Lattice gas on the hyperkagome lattice, with V₁, V₂′ and V₂″

The infinite hyperkagome lattice has sites (1,−1,−1), (2,0,−1), (−1,1,−1), (1,0,0), (0,1,0), (−1,2,0), (−1,−1,1), (0,0,1), (2,2,1), (0,−1,2), (2,1,2), (1,2,2), repeated with periods (4,0,0), (0,4,0) and (0,0,4), with metric R² = x² + y² + z². Each site has an occupation n = 0 or 1, and H = Σ V nᵢnⱼ, counting each pair once, with couplings labelled by symmetry class.

class | R² | example | pairs per site
1 | 2 | (1,0,0) to (0,1,0) | 2
2′ | 6 | (1,0,0) to (−1,−1,1) | 1
2″ | 6 | (0,1,0) to (2,2,1) | 1

Bound the least energy per site E₀ at each density θ from 0 to 1/2, for (V₁, V₂′, V₂″) = (20, 7, 20), (4, −1, −1) and (−3, 1, 2).

With spatial averages θ = ⟨n⟩ and P = ⟨nᵢnⱼ⟩, the energy per site is E = 2V₁P₁ + V₂′P₂′ + V₂″P₂″. An inequality that holds in every state of a small cluster can be averaged over all the cluster's symmetry images. That makes it a linear constraint on these moments in any configuration, periodic or not. Below, a, b, c, … are the values on a cluster's sites, in order, and brackets give the classes of their pairs. Coexisting domains of two structures attain the chord between their points (θ, E). Kanamori's method proves a chord to be E₀ by writing E minus the chord as a sum of nonnegative terms.

For (20, 7, 20), E = 40P₁ + 7P₂′ + 20P₂″. A search of periodic cells suggests these structures, with moments (θ, P₁, P₂′, P₂″):
I: the empty lattice; (0, 0, 0, 0); E = 0
II: particles only where 2x + y ≡ 2, 3 mod 4 (12-site cell, space group P4₁2₁2); (1/3, 0, 0, 0); E = 0
III: vacancies only where 2x + z ≡ 0, 3 mod 4 (12-site cell, space group P4₁2₁2); (2/3, 1/3, 1/3, 1/3); E = 67/3

Chord I–II is exact, as E = 40P₁ + 7P₂′ + 20P₂″ ≥ 0.
On the equilateral triangle a (1,0,0), b (3,−1,1), c (2,1,2) [all pairs in class 2″], the integer N = a+b+c has ⟨N⟩ = 3θ and ⟨N²⟩ = 3θ + 6P₂″, so (N−1)(N−2) ≥ 0 gives L₁ = 1 − 3θ + 3P₂″ ≥ 0.
On the triangle a (1,−1,−1), b (1,0,0), c (0,1,0) [ab, bc in class 1; ac in 2′], (a+b+c−1)(a+b+c−2) ≥ 0 gives L₂ = 1 − 3θ + 2P₁ + P₂′ ≥ 0.
On (1,0,0), (0,1,0), (0,0,1) [all pairs in class 1], (a+b+c−1)(a+b+c−2) ≥ 0 gives L₃ = 1 − 3θ + 3P₁ ≥ 0.
Chord II–III is exact, as E − (67θ − 67/3) = (20/3)L₁ + 7L₂ + (26/3)L₃ ≥ 0.

So at chemical potential μ the ground state has θ = 1/3 for 0 < μ < 67. A linear program at fixed θ also bounds E₀, starting from the range that the one-site moment leaves each term alone (Fréchet's inequalities). At the θ of II these already give E₀ ≥ 0, which it attains. The L add nothing there.

For (4, −1, −1), E = 8P₁ − P₂′ − P₂″. The candidates are:
I: θ = 0, E = 0
IV: particles only at (0,1,0), (2,2,1), (1,3,3), with periods (4,0,0), (0,4,0), (0,0,4) (12-site cell, space group R32); (1/4, 0, 1/4, 1/4); E = −1/2
V: particles only at (0,1,−4), (2,2,−3), (0,3,−2), (2,0,−1), (3,2,0), (0,0,1), (1,2,2), (3,1,3), (1,0,4), (3,3,5), (2,1,6), (1,3,7), with periods (4,0,0), (0,4,0), (0,0,12) (36-site cell, space group P4₃2₁2); (1/3, 0, 2/9, 1/3); E = −5/9
VI: particles only where 2x + z ≡ 0, 1 mod 4 (12-site cell, space group C222₁); (1/2, 1/6, 1/2, 1/2); E = 1/3

On (1,0,0), (−1,−1,1) [in class 2′], L₄ = ⟨b(1−a)⟩ = θ − P₂′ ≥ 0.
On (0,1,0), (2,2,1) [in class 2″], L₅ = ⟨b(1−a)⟩ = θ − P₂″ ≥ 0.
Chord I–IV is exact, as E + 2θ = L₄ + L₅ + 8P₁ ≥ 0.
On a (−2,0,−1), b (−1,1,−1), c (−3,0,0), d (1,0,0), e (0,1,0), f (−1,2,0), g (−1,−1,1), k (0,0,1), add these lines, whose means follow the arrows:
  g − e → 0
  ac + be + bf + de + dk + ef → 6P₁
  −(af + bk + dg) → −3P₂′
  −cg → −P₂″
Over 2⁸ states the least sum is −1, so L₆ = 1 + 6P₁ − 3P₂′ − P₂″ ≥ 0.
Chord IV–V is exact, as E − (−(2/3)θ − 1/3) = (2/3)L₅ + (1/3)L₆ + 6P₁ ≥ 0.
Chord V–VI is exact, as E − ((16/3)θ − 7/3) = 2L₃ + (2/3)L₅ + (1/3)L₆ ≥ 0.
So θ = 1/4 for −2 < μ < −2/3 and θ = 1/3 for −2/3 < μ < 16/3. At θ = 1/3 the linear program's bound, with Fréchet's inequalities always kept, drops from −5/9 to −2/3 without L₆. No other single L matters there.

For (−3, 1, 2), E = −6P₁ + P₂′ + 2P₂″. The candidates are:
I: θ = 0, E = 0
VII: particles only at (2,1,−2), (3,−2,0), (2,−2,1), (3,−1,1), (0,0,1), (1,−2,2), (0,−1,2), (1,−1,3), with periods (4,0,0), (0,4,4), (0,4,−4) (24-site cell, space group P4₁); (1/3, 1/4, 1/6, 0); E = −4/3
VIII: particles only at (2,1,−2), (1,2,−2), (0,3,−2), (2,0,−1), (3,1,−1), (1,3,−1), (1,0,0), (0,1,0), (0,0,1), (3,2,4), (2,2,5), (3,3,5), with periods (4,0,0), (0,4,0), (0,0,8) (24-site cell, space group P2₁); (1/2, 5/12, 1/3, 1/6); E = −11/6

On the sites of L₂, (a−b+c)(a−b+c−1) ≥ 0 gives L₇ = θ − 2P₁ + P₂′ ≥ 0.
On a (0,−1,−2), b (1,−1,−1), c (−2,0,−1), d (−1,1,−1), e (−1,−2,0), f (1,0,0), g (0,1,0), k (−1,−1,1), l (0,0,1), add:
  3(b + d + k) + 2(f + g + l) → 15θ
  −(fg + fl + gl) − 2(bf + dg + kl) − 3(ab + cd + ek) → −18P₁
  −(bg + dl + fk) → −3P₂′
  3(ac + ae + ce) → 9P₂″
Over 2⁹ states the least sum is 0, so L₈ = 5θ − 6P₁ − P₂′ + 3P₂″ ≥ 0.
Chord I–VII is exact, as E + 4θ = (3/2)L₇ + (1/2)L₈ + (1/2)P₂″ ≥ 0.
On a (2,0,−1), b (1,0,0), c (0,1,0), d (2,2,1), e (3,2,0) [ab, bc, de in 1; ea in 2′; cd in 2″], one of a = b, b = c, c ≠ d, d = e, e = a must fail. Their failure rates obey 3(2θ − 2P₁) + (1 − 2θ + 2P₂″) + (2θ − 2P₂′) ≥ 1, or L₉ = 3θ − 3P₁ − P₂′ + P₂″ ≥ 0.
Chord VII–VIII is not proved: E − (−3θ − 2/5) = (2/5)L₁ + (9/5)L₇ + (4/5)L₉ ≥ 0 falls 1/15 short, at moments (7/15, 2/5, 1/3, 2/15) for which no structure was found.
At θ = 1/2 the linear program's bound drops from −19/10 to −2 without L₁, −8/3 without L₇ and −23/12 without L₉. No other single L matters there.

The searches whose results were kept took 0.3 s, with candidate clusters and inequalities already listed.